Ising model on the quartz net: how to share the energy among clusters

The infinite quartz net has sites (1,0,0), (0,1,1), (1,1,2), repeated with periods (2,0,0), (0,2,0) and (0,0,3), with metric R² = 2x² + 2xy + 2y² + z². Each site has a spin σ = ±1, and H = Σ J σᵢσⱼ, counting each pair once, with couplings labelled by symmetry class.

class | R² | example | pairs per site
1 | 3 | (1,0,0) to (0,1,1) | 2
2 | 6 | (1,0,0) to (1,1,2) | 2
3 | 7 | (−1,0,0) to (0,1,1) | 2

Bound the ground-state energy per site, E₀, for (J₁, J₂, J₃) = (3, 2, −1), (4, 2, 1) and (−5, 1, 2).

With spatial averages C = ⟨σᵢσⱼ⟩, the energy per site is E = 2J₁C₁ + 2J₂C₂ + 2J₃C₃. If a cluster's energy ε averages to E over its symmetry images, then E₀ ≥ min ε. Equal shares divide each coefficient by the number of such terms in the cluster. Optimized shares, from a linear program, move weight between terms that are congruent under the lattice's symmetries. Consistent marginals also allow differences of congruent products that are not in H, which average to zero too. Every bound is checked exactly on all states. The clusters need not be nested, and a site's letter also stands for its value.

sites | cluster | terms in C₁, C₂, C₃ | states up to symmetry
4 | a (1,0,0), b (0,1,1), c (1,−1,2), d (1,0,3) | 2, 2, 1 | 10
6 | a (1,1,−1), b (1,0,0), c (1,2,0), d (0,1,1), e (2,1,1), f (1,1,2) | 6, 4, 2 | 24
8 | a (−1,0,0), b (1,0,0), c (0,−1,1), d (0,1,1), e (1,−1,2), f (−1,1,2), g (−1,0,3), k (1,0,3) | 6, 4, 6 | 76
10 | a (−1,0,0), b (1,0,0), c (0,−1,1), d (0,1,1), e (1,−1,2), f (−1,1,2), g (−1,0,3), k (1,0,3), l (0,−1,4), m (0,1,4) | 8, 6, 8 | 288
12 | a (−1,0,0), b (1,0,0), c (0,−1,1), d (0,1,1), e (−1,−1,2), f (1,−1,2), g (−1,1,2), k (1,1,2), l (−1,0,3), m (1,0,3), o (0,−1,4), p (0,1,4) | 12, 10, 8 | 1104

The 6-site cluster can be checked by hand. The table below lists its states up to symmetry and a flip of all spins, with their sums of the terms in C₁, C₂, C₃, and their energies.
For (3, 2, −1), equal shares for (C₁, C₂, C₃) are (1, 1, −1), which gives ε₁ ≥ −8. Adding −(1/3)(ab + ac + df + ef) + (2/3)(bd + ce), which averages to 0, gives ε₁′ ≥ −16/3.
For (4, 2, 1), equal shares are (4/3, 1, 1), which gives ε₂ ≥ −6.
For (−5, 1, 2), equal shares are (−5/3, 1/2, 2), which gives ε₃ ≥ −28/3. Adding (1/6)(ab + ac + df + ef) − (1/3)(bd + ce), which averages to 0, gives ε₃′ ≥ −8.

abcdef | sums of its terms | ε₁ | 3ε₁′ | 3ε₂ | 6ε₃ | ε₃′
++++++ | 6, 4, 2 | 8 | 24 | 42 | −24 | −4
+++++− | 2, 0, 2 | 0 | 4 | 14 | 4 | 0
++++−+ | 2, 2, 0 | 4 | 10 | 14 | −14 | −2
++++−− | 2, −2, 0 | 0 | −2 | 2 | −26 | −4
+++−−+ | −2, 0, −2 | 0 | −4 | −14 | −4 | 0
+++−−− | 2, −4, −2 | 0 | −8 | −10 | −56 | −8
++−++− | −2, 2, 0 | 0 | 2 | −2 | 26 | 4
++−+−+ | 2, 0, −2 | 4 | 16 | 2 | −44 | −8
++−+−− | 2, 0, −2 | 4 | 16 | 2 | −44 | −8
++−−++ | −2, 0, 2 | −4 | −16 | −2 | 44 | 8
++−−+− | −2, 0, 2 | −4 | −16 | −2 | 44 | 8
++−−−+ | −2, −2, 0 | −4 | −10 | −14 | 14 | 2
+−−++− | −6, 4, −2 | 0 | 0 | −18 | 48 | 8
+−−−−+ | −2, −4, 2 | −8 | −16 | −14 | 32 | 4

For (3, 2, −1), take σ = −1 only where x − y ≡ 0 mod 3 (9-site cell). Its moments (C₁, C₂, C₃) are (−1/3, −1/3, 1), so E₀ ≤ −16/3. The table gives a lowest state of each cluster under equal shares, and its lower bounds. Gaps, in brackets, are relative to the ordering energy (a uniformly random configuration’s energy minus this one’s), 16/3. Consistent marginals gain nothing over optimized shares on these clusters. An entry “same” repeats the bound to its left.

sites | lowest state | equal | optimized
4 | +−−+ | −12 (125%) | same
6 | +−−−−+ | −8 (50%) | −16/3
8 | +−−++−+− | −12 (125%) | same
10 | +−−++−+−−+ | −12 (125%) | same
12 | +−−+++−++−−+ | −42/5 (58%) | −16/3

So E₀ = −16/3. On 6 sites equal shares pick +−−−−+, which, averaged over the cluster's symmetries, gives ⟨bd⟩ = 1 but ⟨ab⟩ = −1, although these are congruent.

For (4, 2, 1), take σ = −1 only where z ≡ 0 mod 2 (6-site cell). Its moments are (−1, 1, −1), so E₀ ≤ −6. Gaps, in brackets, are relative to the ordering energy, 6. Optimized shares and consistent marginals gain nothing on these clusters.

sites | lowest state | equal
4 | +−−+ | −10 (67%)
6 | +−−++− | −6
8 | +−−++−+− | −10 (67%)
10 | +−−++−+−−+ | −10 (67%)
12 | ++−−++++−−++ | −6

So E₀ = −6.

For (−5, 1, 2), take σ = −1 only where 2x − 2y + 3z ≡ 0, 1, 2 mod 6 (18-site cell). Its moments are (1/3, −1/3, −1), so E₀ ≤ −8. Gaps, in brackets, are relative to the ordering energy, 8. Consistent marginals gain nothing over optimized shares on these clusters.

sites | lowest state | equal | optimized
4 | ++−− | −16 (100%) | same
6 | +++−−− | −28/3 (17%) | −8
8 | +−+−+−−+ | −16 (100%) | same
10 | +−+−+−−+−+ | −16 (100%) | same
12 | +−+−++−+−+−+ | −178/15 (48%) | −8

So E₀ = −8.

The linear programs for the two largest clusters took 0.1 s on 10 sites and 0.5 s on 12 sites.